Local-energy lower bounds in the M = 0⁺ sector of charges −3, −2, +5 with masses 1, 6, 1 in a plane

Particles 1, 2 and 3 have charges −3, −2, +5 and masses 1, 6, 1, and move in a continuous plane, with 1/r potentials. With ħ = 1,
H = p₁²/2 + p₂²/12 + p₃²/2 − 15/r₁ − 10/r₂ + 6/r₁₂,
where r₁ and r₂ are measured from particle 3 and p₃ = −p₁ − p₂.
The M = 0⁺ sector has angular momentum 0 and even parity under reflection. Its continuum starts at E∞ = −225, the 1s energy of the pair (1, 3), whose reduced mass is 0.5. Bound the bottom E₁ of its spectrum from below without knowing any higher level, with gaps relative to the binding energy B = E∞ − E₁.

Bounds and the final range are rounded outwards (lower ends down, upper ends up). Gaps come from the printed numbers.

Barta's inequality. Take φ = exp(−S), which needn't be normalizable. Writing ψ = φf gives ⟨H⟩ = ∫ |φ|² Σᵢ|∇ᵢf|²/(2mᵢ) + ⟨Hφ/φ⟩, so E₁ is at least the infimum of the local energy Hφ/φ = V + Σᵢ(ΔᵢS − |∇ᵢS|²)/(2mᵢ). The poles of the potential V cancel if S's slope in each distance is exactly that pair's reduced mass times its attraction, divided by ½ (in a plane), here 0.5 × 15/0.5, (6/7) × 10/0.5 and −(6/7) × 6/0.5. That gives S₀ = 15r₁ + (120/7)r₂ − (72/7)r₁₂ and, with θᵢ the angle at particle i,
Hφ/φ = −3207/7 + (1080/7) cos θ₁ + (1440/49) cos θ₂ − (1800/7) cos θ₃.
This is least on a straight line, since a stationary triangle would need all three cosines' coefficients to share a strict sign. With particle 1, 2 or 3 in the middle it is −41169/49, −28929/49 or −849/49, so E₁ ≥ −41169/49. Dropping the repulsion and p₃² gives −1650, which is worse. From above, 126 Hylleraas terms give E₁ ≤ −309.06, which sets the scale B ≈ 84.06.

Cubic corrections. Take S = S₀ + P/(ℓ² + r₁² + r₂²) with ℓ = 0.1, where the cubic P leaves those slopes unchanged wherever two particles meet. Hφ/φ is concave in P, so the best P solves a convex problem. Its terms were dropped one at a time, always the one least missed on a sample of triangles. The table admits them in the reverse order, and gives the best bound so far:
term added | E₁ ≥ | gap/B
r₁₂² | −41169/49 | 6.3
r₂(r₁² − r₁₂²) | −644 | 4.0
r₁³ | −608 | 3.6
r₁(r₂² − r₁₂²) | −597 | 3.4
r₁₂³ | −594 | 3.4
[r₁r₂(r₁ + r₂ − r₁₂) + r₁₂(r₁² + r₂²)/2] | −582 | 3.2
r₂³ | −541 | 2.8
r₁² | −537 | 2.7
r₁₂(r₁² − r₂²) | −529 | 2.6
r₂² | −527 | 2.6
With all the terms, ℓ = 0.02 gives −636, ℓ = 0.05 gives −561 and ℓ = 0.4 gives −661.

Certificates. Clearing denominators turns Hφ/φ − E into a polynomial of degree 11, and its Bernstein coefficients are checked to be nonnegative on boxes of size and shape that cover all triangles, however large. With P's coefficients rounded, which can cost a little,
P = 1.1r₁₂² − 7.4r₂(r₁² − r₁₂²) proves E₁ ≥ −660;
P = 1.3r₁₂² − 4r₁³ − 3.2r₂(r₁² − r₁₂²) proves E₁ ≥ −617;
P = 0.42r₁² + 1.2r₁₂² − 12r₁³ − 11r₂³ − 8.1r₁₂³ − 13r₁(r₂² − r₁₂²) − 10r₂(r₁² − r₁₂²) − 5.3r₁₂(r₁² − r₂²) + 15[r₁r₂(r₁ + r₂ − r₁₂) + r₁₂(r₁² + r₂²)/2] proves E₁ ≥ −535. On a few triangles, the local energy of S₀ compares as follows with that for the last P, whose three parts use the unrounded slopes:
r₁, r₂, r₁₂ | Hφ/φ for S₀ | S's three slopes | V | terms linear in S | quadratic term | Hφ/φ
0.03, 0.06, 0.06 | −458 | 14.7, 13.6, 3.26 | −566.7 | 546.1 | −397.9 | −418.5
0.03, 0.06, 0.09 | −17 | 15.3, 15.3, 4.78 | −600 | 553 | −236 | −283
0.03, 0.15, 0.12 | −840 | 14.3, 6.12, 8.10 | −516.7 | 508.3 | −244.1 | −252.5
0.06, 0.03, 0.03 | −590 | 10.8, 16.9, −2.88 | −383.33 | 403.06 | −449.41 | −429.68
0.06, 0.3, 0.3 | −440 | 14.3, 5.67, 6.04 | −263 | 198 | −268 | −333
0.09, 0.12, 0.15 | −342 | 7.91, 10.4, 7.08 | −210 | −19 | −198 | −427
0.12, 0.15, 0.03 | −840 | 13.4, 10.0, −4.24 | 8 | 160 | −432 | −264
0.15, 0.06, 0.12 | −492 | 0.905, 18.7, 3.86 | −216.67 | 174.99 | −223.75 | −265.43

What holds the cubic bound down at ℓ = 0.1. The dual optimum (uncertified) is a distribution over the triangles where Hφ/φ is least. Each row merges nearby triangles and shows the heaviest:
weight | r₁, r₂, r₁₂
34% | 0.062, 0.076, 0.120
29% | 0.0264, 0.0264, ≈ 0 (flat)
17% | infinitely large, as 1.00 : 1.00 : ≈ 0 (flat)
10% | 0.0604, ≈ 0, 0.0604 (flat)
6% | infinitely large, as ≈ 0 : 1.00 : 1.00 (flat)
4% | ≈ 0, 0.0695, 0.0695 (flat)
< 1% | all others

Higher degrees. Take S = S₀ + P/(ℓ² + r₁² + r₂²)ⁿ, with P of degree 2n + 1 and ℓ from a coarse scan:
n | coefficients | ℓ | E₁ ≥ | gap/B | seconds
1 | 10 | 0.1 | −527 | 2.6 | 0.6
2 | 40 | 0.1 | −343.9 | 0.41 | 3
3 | 98 | 0.07 | −316.51 | 0.089 | 20
So −316.51 ≤ E₁ ≤ −309.06. The binding energy lies between 84.06 and 91.51.